# Selected configuration interaction with a rigorous bound on everything left out: one Si–H σ bond and one Si–Se σ bond of the molecule [SiH3][SeH]

The molecule H₄SeSi (SMILES [SiH3][SeH]). Bond lengths in Å: Si–Se 2.28; Si–H5 1.46. We keep 4 electrons in 4 localized RHF/def2-SVP orbitals, and freeze the other 48. Filled in the mean field: 1 = σ(Si–Se), 2 = σ(Si–H5). Empty: 3 = σ*(Si–Se), 4 = σ*(Si–H5). The exchange integrals (pq|pq) listed below are rounded up, to keep the repulsion positive.

H = Σ h_pq E_pq + ½ Σ (pq|rs) (E_pq E_rs − δ_qr E_ps), where E_pq = a†_p↑ a_q↑ + a†_p↓ a_q↓. It is defined by these rounded integrals, in units of 5 millihartree, with h_pq = h_qp and (pq|rs) = (qp|rs) = (rs|pq). Any others are zero.
h11 = −328, h22 = −336, h33 = −204, h44 = −202, h12 = −15, h13 = −15, h14 = −10, h23 = −9, h24 = 3, h34 = −11
(11|11) = 104, (11|22) = 51, (11|33) = 75, (11|44) = 56, (22|22) = 119, (22|33) = 57, (22|44) = 98, (33|33) = 68, (33|44) = 59, (44|44) = 91
(12|12) = 2, (13|13) = 15, (14|14) = 3, (23|23) = 4, (24|24) = 23, (34|34) = 5
(11|12) = 2, (11|13) = −4, (11|23) = 5, (11|24) = 7, (11|34) = 5, (22|12) = 1, (22|13) = 11, (22|14) = 6, (22|24) = −17, (22|34) = 1, (33|12) = 1, (33|13) = 2, (33|23) = 2, (33|24) = 7, (33|34) = 1, (44|12) = 1, (44|13) = 10, (44|14) = 4, (44|24) = −12
(12|13) = 1, (12|14) = 1, (12|23) = 1, (12|24) = 2, (12|34) = 1, (13|14) = 2, (13|24) = 2, (13|34) = −1, (14|23) = 1, (14|24) = −1, (14|34) = 2, (23|24) = 1, (23|34) = 3

Proved bounds are rounded outwards, and the gaps between them come from the printed numbers. Means, estimates and other approximate numbers below are rounded one at a time, so a list of them can miss its exact total in the last digit, and one that shows as zero may just be small.

Let E be the lowest energy of 4 electrons with total spin 0. Diagonalizing H among a few configurations gives an upper bound, and second-order perturbation theory estimates what the others add. The aim is to turn that estimate into a lower bound, without using any matrix element between two of the others. Write n1 = E_11, T12 = E_12 + E_21 and so on.

## A cheap bound that depends only on the occupations

Let δn = n − (2, 2, 0, 0), and let X_pq be δn_p for p = q and T_pq for p < q. Let W = ½ Σ (pq|rs) X_pq X_rs, summed over p ≤ q and r ≤ s. Then H − W is a one-electron operator, which is h plus the mean field's Hartree potential, less its Hartree energy and the self-interaction ½ Σ (pr|rq) E_pq:
H − W = −950 − 80 δn1 − 70 δn2 + 14 δn3 + 45 δn4 − 10 T12 − 1.5 T13 − 0.5 T14 − 0.5 T23 − 4.5 T24 − T34
Completing the square on each T in W leaves a screened repulsion between the δn alone. Rounded, with its diagonal lowered until an exact Cholesky factorization shows that W − W′ is a sum of squares, it is
W′ = 46.5 δn1² + 45 δn2² + 32 δn3² + 36.5 δn4² + 60 δn1 δn2 + 71 δn1 δn3 + 63 δn1 δn4 + 61 δn2 δn3 + 77 δn2 δn4 + 62 δn3 δn4
Squaring a_p ± a_q and its adjoint shows that ±T_pq is at most n_p + n_q, at most 4 − n_p − n_q, and so at most 2. Bound each T in H − W by the first of these if the mean field puts fewer than two electrons in p and q, by the second if it puts more, and otherwise by 2. Then H ≥ M, where
M = −964 − 70 δn1 − 60 δn2 + 13 δn3 + 44 δn4 + W′

From here on, write the occupations in a row, and measure energies from that of the mean-field determinant 2200, which is −905. M is −59 there, so it is a poor bound by itself. But it is positive for most occupations, and only one of the 19 ways to occupy the orbitals with this spin has M ≤ 0:
2200: −59

## Completing the square on the coupling

Let P project on some chosen occupations, with all their spin couplings, and Q on the rest. Take an energy L below the M of all the rest, and let D = Q (M − L) Q and C = Q H P. Then
H − L = (D + C)† D⁻¹ (D + C) + Q (H − M) Q + [P (H − L) P − C† D⁻¹ C].
The first two terms are nonnegative, so E ≥ L whenever the small matrix in brackets is. That matrix is second-order perturbation theory, with M in its denominators in place of the true energies. In each round below, the matrix in brackets was checked to be positive in exact arithmetic, and the upper bound, which is the lowest eigenvalue of PHP rounded up, was checked too. We stop if the two bounds differ by less than 1 millihartree plus 12% of the upper bound's size. Start with P as the occupations just listed.

## Round 1

P has one state. The upper bound is 0.00, and the highest L that works is −5.20. The lowest eigenvector x of the matrix in brackets has its main weights of about 1.00 on 2200.
For the main occupations outside P, the table shows the length v of the part of Hx that has them, the mean energy H̄ of that part, and how much it lowers the energy of x in perturbation theory and in the bound. The table has up to ten of them, those for which its last column is largest.

| occupations | v | H̄ | M | v²/(H̄ − L) | v²/(M − L) |
| --- | --- | --- | --- | --- | --- |
| 2101 | 1.41 | 145.0 | 49.5 | 0.01 | 0.04 |
| 2020 | 4.00 | 283.0 | 151 | 0.06 | 0.10 |
| 2011 | 1.41 | 255.0 | 152.5 | 0.01 | 0.01 |
| 2002 | 23.00 | 258.0 | 167 | 2.01 | 3.07 |
| 1210 | 2.83 | 120.0 | 31.5 | 0.06 | 0.22 |
| 1111 | 3.46 | 246.5 | 138 | 0.05 | 0.08 |
| 1102 | 1.41 | 263.0 | 176.5 | 0.01 | 0.01 |
| 0220 | 15.00 | 232.0 | 137 | 0.95 | 1.58 |
| 0211 | 2.83 | 293.0 | 186.5 | 0.03 | 0.04 |
| 0202 | 3.00 | 385.0 | 249 | 0.02 | 0.04 |

Summed over everything outside P, with unrounded values, the energy of x is lowered by about 3.20 in perturbation theory and by 5.20 in the bound.
In the table, the difference is largest for 2002 and 0220, so move those into P.

## Round 2

P has three states. The upper bound is −2.98, and the highest L that works is −3.52. The lowest eigenvector x of the matrix in brackets has its main weights of about 0.99 on 2200.

Summed over everything outside P, with unrounded values, the energy of x is lowered by about 0.27 in perturbation theory and by 0.53 in the bound.
The two bounds are now close, so stop here.

## Result

So −908.52 ≤ E ≤ −907.98 is proved for this Hamiltonian. The window is 0.54 wide (about 2.7 millihartree), against the 2.98 by which the upper bound lies below the mean-field determinant. Diagonalizing in floating point gives E ≈ −908.25, which isn't part of the proof.

# The same method for one Si–H σ bond and one Si–Se σ bond of the molecule [SiH3][SeH] with its Si–H5 bond stretched to 1.90 Å

The molecule H₄SeSi (SMILES [SiH3][SeH]), with its Si–H5 bond stretched from 1.46 to 1.90 Å. Bond lengths in Å: Si–Se 2.28. We keep 4 electrons in 4 localized RHF/def2-SVP orbitals, and freeze the other 48. Filled in the mean field: 1 = σ(Si–Se), 2 = σ(Si–H5). Empty: 3 = σ*(Si–Se), 4 = σ*(Si–H5). The exchange integrals (pq|pq) listed below are rounded up, to keep the repulsion positive.

H = Σ h_pq E_pq + ½ Σ (pq|rs) (E_pq E_rs − δ_qr E_ps), where E_pq = a†_p↑ a_q↑ + a†_p↓ a_q↓. It is defined by these rounded integrals, in units of 5 millihartree, with h_pq = h_qp and (pq|rs) = (qp|rs) = (rs|pq). Any others are zero.
h11 = −321, h22 = −287, h33 = −195, h44 = −212, h12 = −12, h13 = −13, h14 = −8, h23 = −8, h24 = −4, h34 = −10
(11|11) = 104, (11|22) = 47, (11|33) = 76, (11|44) = 53, (22|22) = 100, (22|33) = 51, (22|44) = 88, (33|33) = 68, (33|44) = 55, (44|44) = 85
(12|12) = 1, (13|13) = 15, (14|14) = 3, (23|23) = 3, (24|24) = 24, (34|34) = 4
(11|12) = 2, (11|13) = −4, (11|14) = −2, (11|23) = 5, (11|24) = 9, (11|34) = 5, (22|12) = 1, (22|13) = 9, (22|14) = 6, (22|24) = −13, (33|12) = 1, (33|13) = 2, (33|23) = 1, (33|24) = 10, (33|34) = 1, (44|12) = 1, (44|13) = 9, (44|14) = 4, (44|24) = −10, (44|34) = −1
(12|13) = 2, (12|14) = 1, (12|23) = 1, (12|24) = 2, (12|34) = 1, (13|14) = 2, (13|24) = 3, (13|34) = −1, (14|23) = 1, (14|34) = 1, (23|34) = 3, (24|34) = 1

Let E be the lowest energy of 4 electrons with total spin 0.

## A cheap bound that depends only on the occupations

Let δn = n − (2, 2, 0, 0), and let X_pq be δn_p for p = q and T_pq for p < q. Let W = ½ Σ (pq|rs) X_pq X_rs, summed over p ≤ q and r ≤ s. Then H − W is a one-electron operator, which is h plus the mean field's Hartree potential, less its Hartree energy and the self-interaction ½ Σ (pr|rq) E_pq:
H − W = −871 − 80.5 δn1 − 57 δn2 + 14 δn3 + 12 δn4 − 7.5 T12 − 3 T13 − 1.5 T14 − 2.5 T24 − T34
Completing the square on each T in W leaves a screened repulsion between the δn alone. Rounded, with its diagonal lowered until an exact Cholesky factorization shows that W − W′ is a sum of squares, it is
W′ = 41.5 δn1² + 37 δn2² + 31 δn3² + 35 δn4² + 62 δn1 δn2 + 71 δn1 δn3 + 63 δn1 δn4 + 57 δn2 δn3 + 70 δn2 δn4 + 59 δn3 δn4
Squaring a_p ± a_q and its adjoint shows that ±T_pq is at most n_p + n_q, at most 4 − n_p − n_q, and so at most 2. Bound each T in H − W by the first of these if the mean field puts fewer than two electrons in p and q, by the second if it puts more, and otherwise by 2. Then H ≥ M, where
M = −885 − 73 δn1 − 49.5 δn2 + 13 δn3 + 11 δn4 + W′

From here on, write the occupations in a row, and measure energies from that of the mean-field determinant 2200, which is −826. M is −59 there, so it is a poor bound by itself. But it is positive for most occupations, and only one of the 19 ways to occupy the orbitals with this spin has M ≤ 0:
2200: −59

## Completing the square on the coupling

In each round below, the matrix in brackets was checked to be positive in exact arithmetic, and the upper bound, which is the lowest eigenvalue of PHP rounded up, was checked too. Start with P as the occupations just listed.

## Round 1

P has one state. The upper bound is 0.00, and the highest L that works is −9.46. The lowest eigenvector x of the matrix in brackets has its main weights of about 1.00 on 2200.

| occupations | v | H̄ | M | v²/(H̄ − L) | v²/(M − L) |
| --- | --- | --- | --- | --- | --- |
| 2020 | 3.00 | 240.0 | 110 | 0.04 | 0.08 |
| 2002 | 24.00 | 155.0 | 70 | 3.50 | 7.25 |
| 1111 | 5.29 | 206.8 | 92 | 0.13 | 0.28 |
| 0220 | 15.00 | 228.0 | 119 | 0.95 | 1.75 |
| 0211 | 2.83 | 255.0 | 134 | 0.03 | 0.06 |
| 0202 | 3.00 | 317.0 | 163 | 0.03 | 0.05 |

Summed over everything outside P, with unrounded values, the energy of x is lowered by about 4.67 in perturbation theory and by 9.46 in the bound.
In the table, the difference is largest for 2002 and 0220, so move those into P.

## Round 2

P has three states. The upper bound is −4.57, and the highest L that works is −5.12. The lowest eigenvector x of the matrix in brackets has its main weights of about 0.97 on 2200 and 0.02 on 2002.

Summed over everything outside P, with unrounded values, the energy of x is lowered by about 0.26 in perturbation theory and by 0.54 in the bound.
The two bounds are now close, so stop here.

## Result

So −831.12 ≤ E ≤ −830.57 is proved for this Hamiltonian. The window is 0.55 wide (about 2.8 millihartree), against the 4.57 by which the upper bound lies below the mean-field determinant. Diagonalizing in floating point gives E ≈ −830.83, which isn't part of the proof.

# The same method for one Si–H σ bond and one Si–Se σ bond of the molecule [SiH3][SeH] with its Si–H5 bond stretched to 3.05 Å

The molecule H₄SeSi (SMILES [SiH3][SeH]), with its Si–H5 bond stretched from 1.46 to 3.05 Å. Bond lengths in Å: Si–Se 2.28. We keep 4 electrons in 4 localized RHF/def2-SVP orbitals, and freeze the other 48. Filled in the mean field: 1 = σ(Si–Se), 2 = σ(Si–H5). Empty: 3 = σ*(Si–Se), 4 = σ*(Si–H5). The exchange integrals (pq|pq) listed below are rounded up, to keep the repulsion positive.

H = Σ h_pq E_pq + ½ Σ (pq|rs) (E_pq E_rs − δ_qr E_ps), where E_pq = a†_p↑ a_q↑ + a†_p↓ a_q↓. It is defined by these rounded integrals, in units of 5 millihartree, with h_pq = h_qp and (pq|rs) = (qp|rs) = (rs|pq). Any others are zero.
h11 = −308, h22 = −216, h33 = −179, h44 = −203, h12 = −7, h13 = −8, h14 = −3, h23 = −6, h24 = −11, h34 = −6
(11|11) = 103, (11|22) = 39, (11|33) = 76, (11|44) = 49, (22|22) = 75, (22|33) = 41, (22|44) = 68, (33|33) = 68, (33|44) = 50, (44|44) = 69
(12|12) = 2, (13|13) = 15, (14|14) = 3, (23|23) = 2, (24|24) = 26, (34|34) = 4
(11|12) = 1, (11|13) = −3, (11|14) = −3, (11|23) = 4, (11|24) = 13, (11|34) = 4, (22|12) = 1, (22|13) = 6, (22|14) = 4, (22|24) = −13, (22|34) = −1, (33|12) = 1, (33|13) = 2, (33|14) = −1, (33|23) = 1, (33|24) = 13, (33|34) = 1, (44|12) = 2, (44|13) = 7, (44|14) = 4, (44|24) = −5, (44|34) = −1
(12|13) = 2, (12|14) = 1, (12|23) = 1, (12|24) = 2, (12|34) = 1, (13|14) = 3, (13|23) = −1, (13|24) = 4, (13|34) = −1, (14|23) = 1, (14|34) = 1, (23|34) = 2, (24|34) = 1

Let E be the lowest energy of 4 electrons with total spin 0.

## A cheap bound that depends only on the occupations

Let δn = n − (2, 2, 0, 0), and let X_pq be δn_p for p = q and T_pq for p < q. Let W = ½ Σ (pq|rs) X_pq X_rs, summed over p ≤ q and r ≤ s. Then H − W is a one-electron operator, which is h plus the mean field's Hartree potential, less its Hartree energy and the self-interaction ½ Σ (pr|rq) E_pq:
H − W = −764 − 85.5 δn1 − 40.5 δn2 + 10.5 δn3 − 20 δn4 − 3.5 T12 − 2.5 T13 − 2 T14 − 3.5 T24 − 1.5 T34
Completing the square on each T in W leaves a screened repulsion between the δn alone. Rounded, with its diagonal lowered until an exact Cholesky factorization shows that W − W′ is a sum of squares, it is
W′ = 36.5 δn1² + 30 δn2² + 29 δn3² + 29 δn4² + 54 δn1 δn2 + 62 δn1 δn3 + 60 δn1 δn4 + 50 δn2 δn3 + 57 δn2 δn4 + 55 δn3 δn4
Squaring a_p ± a_q and its adjoint shows that ±T_pq is at most n_p + n_q, at most 4 − n_p − n_q, and so at most 2. Bound each T in H − W by the first of these if the mean field puts fewer than two electrons in p and q, by the second if it puts more, and otherwise by 2. Then H ≥ M, where
M = −780 − 82 δn1 − 37 δn2 + 9 δn3 − 21.5 δn4 + W′

From here on, write the occupations in a row, and measure energies from that of the mean-field determinant 2200, which is −718. M is −62 there, so it is a poor bound by itself. But it is positive for most occupations, and only four of the 19 ways to occupy the orbitals with this spin have M ≤ 0:
2200: −62, 2110: −7, 2101: −44.5, 2002: −23

## Completing the square on the coupling

In each round below, the matrix in brackets was checked to be positive in exact arithmetic, and the upper bound, which is the lowest eigenvalue of PHP rounded up, was checked too. Start with P as the occupations just listed.

## Round 1

P has four states. The upper bound is −10.12, and the highest L that works is −12.39. The lowest eigenvector x of the matrix in brackets has its main weights of about 0.86 on 2200 and 0.13 on 2002.

| occupations | v | H̄ | M | v²/(H̄ − L) | v²/(M − L) |
| --- | --- | --- | --- | --- | --- |
| 2011 | 1.77 | 109.0 | 18.5 | 0.03 | 0.10 |
| 1201 | 1.23 | 88.0 | 4 | 0.02 | 0.09 |
| 1120 | 1.49 | 162.0 | 87.5 | 0.01 | 0.02 |
| 1111 | 4.55 | 156.2 | 49 | 0.12 | 0.34 |
| 1102 | 1.12 | 103.0 | 16.5 | 0.01 | 0.04 |
| 0220 | 13.88 | 231.0 | 134 | 0.79 | 1.32 |
| 0211 | 3.80 | 223.0 | 104.5 | 0.06 | 0.12 |
| 0202 | 1.98 | 244.0 | 81 | 0.02 | 0.04 |
| 0112 | 1.14 | 235.0 | 116 | 0.01 | 0.01 |
| 0022 | 5.43 | 283.0 | 169 | 0.10 | 0.16 |

Summed over everything outside P, with unrounded values, the energy of x is lowered by about 1.17 in perturbation theory and by 2.27 in the bound.
In the table, the difference is largest for 1111 and 0220, so move those into P.

## Round 2

P has seven states. The upper bound is −11.05, and the highest L that works is −11.81. The lowest eigenvector x of the matrix in brackets has its main weights of about 0.85 on 2200 and 0.14 on 2002.

Summed over everything outside P, with unrounded values, the energy of x is lowered by about 0.36 in perturbation theory and by 0.82 in the bound.
The two bounds are now close, so stop here.

## Result

So −729.81 ≤ E ≤ −729.05 is proved for this Hamiltonian. The window is 0.76 wide (about 3.8 millihartree), against the 11.05 by which the upper bound lies below the mean-field determinant. Diagonalizing in floating point gives E ≈ −729.38, which isn't part of the proof.

# The same method for 6 electrons in 5 orbitals of the guanidinium ion with its N1–C–N4–H9 dihedral at 20°

The guanidinium ion (CH₆N₃⁺, SMILES NC(N)=[NH2+], with its heavy atoms numbered from the left), turned about its C–N4 bond so that the dihedral N1–C–N4–H9 is 20° (from 0°). Bond lengths in Å: C–N4 1.33; N4–H9 1.01. We keep 6 electrons in 5 localized RHF/6-31G orbitals, and freeze the other 26. Filled in the mean field: 1 = σ(C–N4), 2 = σ(N4–H9), 3 = p(N4). Empty: 4 = σ*(N4–H9), 5 = σ*(C–N4). The exchange integrals (pq|pq) listed below are rounded up, to keep the repulsion positive.

H = Σ h_pq E_pq + ½ Σ (pq|rs) (E_pq E_rs − δ_qr E_ps), where E_pq = a†_p↑ a_q↑ + a†_p↓ a_q↓. It is defined by these rounded integrals, in millihartree, with h_pq = h_qp and (pq|rs) = (qp|rs) = (rs|pq). Any others are zero.
h11 = −4060, h22 = −3809, h33 = −3397, h44 = −2612, h55 = −2732, h12 = −214, h13 = −2, h14 = −15, h15 = 448, h23 = 2, h24 = −513, h25 = 50, h34 = 14, h35 = −2, h45 = 1
(11|11) = 799, (11|22) = 482, (11|33) = 566, (11|44) = 440, (11|55) = 723, (22|22) = 770, (22|33) = 539, (22|44) = 681, (22|55) = 480, (33|33) = 601, (33|44) = 482, (33|55) = 544, (44|44) = 675, (44|55) = 439, (55|55) = 709
(12|12) = 23, (13|13) = 60, (14|14) = 20, (15|15) = 170, (23|23) = 48, (24|24) = 168, (25|25) = 25, (34|34) = 22, (35|35) = 29, (45|45) = 20
(11|12) = 14, (11|14) = −12, (11|15) = −39, (11|23) = 3, (11|24) = 122, (11|25) = −36, (11|34) = −3, (11|45) = 8, (22|12) = 28, (22|13) = 1, (22|14) = 28, (22|15) = −118, (22|23) = −6, (22|24) = 59, (22|25) = 5, (22|34) = −1, (22|35) = 1, (22|45) = 4, (33|12) = 18, (33|14) = −1, (33|15) = −107, (33|24) = 126, (33|25) = −6, (33|34) = −4, (33|45) = 15, (44|12) = 15, (44|14) = 22, (44|15) = −108, (44|23) = −6, (44|24) = −3, (44|25) = 8, (44|35) = 1, (44|45) = 6, (55|12) = 8, (55|14) = −12, (55|15) = −24, (55|23) = 2, (55|24) = 125, (55|25) = −27, (55|34) = −4, (55|45) = 13
(12|13) = 2, (12|14) = 17, (12|15) = −16, (12|24) = 13, (12|25) = −17, (12|35) = 1, (12|45) = −15, (13|23) = 26, (13|24) = −1, (13|25) = 1, (13|34) = 12, (13|35) = −23, (13|45) = 1, (14|15) = −2, (14|23) = −1, (14|24) = −7, (14|25) = −13, (14|35) = 1, (14|45) = −17, (15|23) = 2, (15|24) = −53, (15|25) = −9, (15|34) = 2, (15|45) = −11, (23|24) = 1, (23|34) = 26, (23|35) = −13, (24|25) = −4, (24|34) = −5, (24|45) = 12, (25|45) = 18, (34|35) = −8, (35|45) = −1

Let E be the lowest energy of 6 electrons with total spin 0.

## A cheap bound that depends only on the occupations

Let δn = n − (2, 2, 2, 0, 0), and let X_pq be δn_p for p = q and T_pq for p < q. Let W = ½ Σ (pq|rs) X_pq X_rs, summed over p ≤ q and r ≤ s. Then H − W is a one-electron operator, which is h plus the mean field's Hartree potential, less its Hartree energy and the self-interaction ½ Σ (pr|rq) E_pq:
H − W = −14710 − 902 δn1 − 744 δn2 − 365 δn3 + 141.5 δn4 + 285.5 δn5 − 120 T12 + 3 T14 − 20 T15 + 0.5 T23 + 42.5 T24 − 4.5 T25 + 52.5 T45
Completing the square on each T in W leaves a screened repulsion between the δn alone. Rounded, with its diagonal lowered until an exact Cholesky factorization shows that W − W′ is a sum of squares, it is
W′ = 274 δn1² + 276.5 δn2² + 220 δn3² + 238.5 δn4² + 236 δn5² + 433 δn1 δn2 + 415 δn1 δn3 + 409 δn1 δn4 + 486 δn1 δn5 + 408 δn2 δn3 + 491 δn2 δn4 + 414 δn2 δn5 + 386 δn3 δn4 + 393 δn3 δn5 + 395 δn4 δn5
Squaring a_p ± a_q and its adjoint shows that ±T_pq is at most n_p + n_q, at most 4 − n_p − n_q, and so at most 2. Bound each T in H − W by the first of these if the mean field puts fewer than two electrons in p and q, by the second if it puts more, and otherwise by 2. Then H ≥ M, where
M = −14850 − 782 δn1 − 623.5 δn2 − 364.5 δn3 + 89 δn4 + 233 δn5 + W′

From here on, write the occupations in a row, and measure energies from that of the mean-field determinant 22200, which is −14276. M is −574 there, so it is a poor bound by itself. But it is positive for most occupations, and only two of the 45 ways to occupy the orbitals with this spin have M ≤ 0:
22200: −574, 22110: −48

## Completing the square on the coupling

In each round below, the matrix in brackets was checked to be positive in exact arithmetic, and the upper bound, which is the lowest eigenvalue of PHP rounded up, was checked too. Start with P as the occupations just listed.

## Round 1

P has two states. The upper bound is 0.0, and the highest L that works is −56.2. The lowest eigenvector x of the matrix in brackets has its main weights of about 1.00 on 22200.

| occupations | v | H̄ | M | v²/(H̄ − L) | v²/(M − L) |
| --- | --- | --- | --- | --- | --- |
| 22020 | 22.0 | 1548 | 623 | 0.3 | 0.7 |
| 22011 | 11.3 | 1369 | 668.5 | 0.1 | 0.2 |
| 22002 | 29.0 | 1656 | 873 | 0.5 | 0.9 |
| 20220 | 168.0 | 1961 | 947 | 14.0 | 28.1 |
| 20202 | 25.0 | 2821 | 1533 | 0.2 | 0.4 |
| 11220 | 9.9 | 2210 | 1147 | 0.0 | 0.1 |
| 11211 | 95.7 | 2479 | 1206.5 | 3.6 | 7.3 |
| 11202 | 12.7 | 2395 | 1425 | 0.1 | 0.1 |
| 02220 | 20.0 | 3018 | 1582 | 0.1 | 0.2 |
| 02202 | 170.0 | 2528 | 1552 | 11.2 | 18.0 |

Summed over everything outside P, with unrounded values, the energy of x is lowered by about 30.2 in perturbation theory and by 56.1 in the bound.
In the table, the difference is largest for 20220, 11211 and 02202, so move those into P.

## Round 2

P has six states. The upper bound is −28.3, and the highest L that works is −32.0. The lowest eigenvector x of the matrix in brackets has its main weights of about 0.99 on 22200.

Summed over everything outside P, with unrounded values, the energy of x is lowered by about 1.8 in perturbation theory and by 3.6 in the bound.
The two bounds are now close, so stop here.

## Result

So −14308.0 ≤ E ≤ −14304.3 is proved for this Hamiltonian. The window is 3.7 millihartree wide, against the 28.3 by which the upper bound lies below the mean-field determinant. Diagonalizing in floating point gives E ≈ −14306.2, which isn't part of the proof.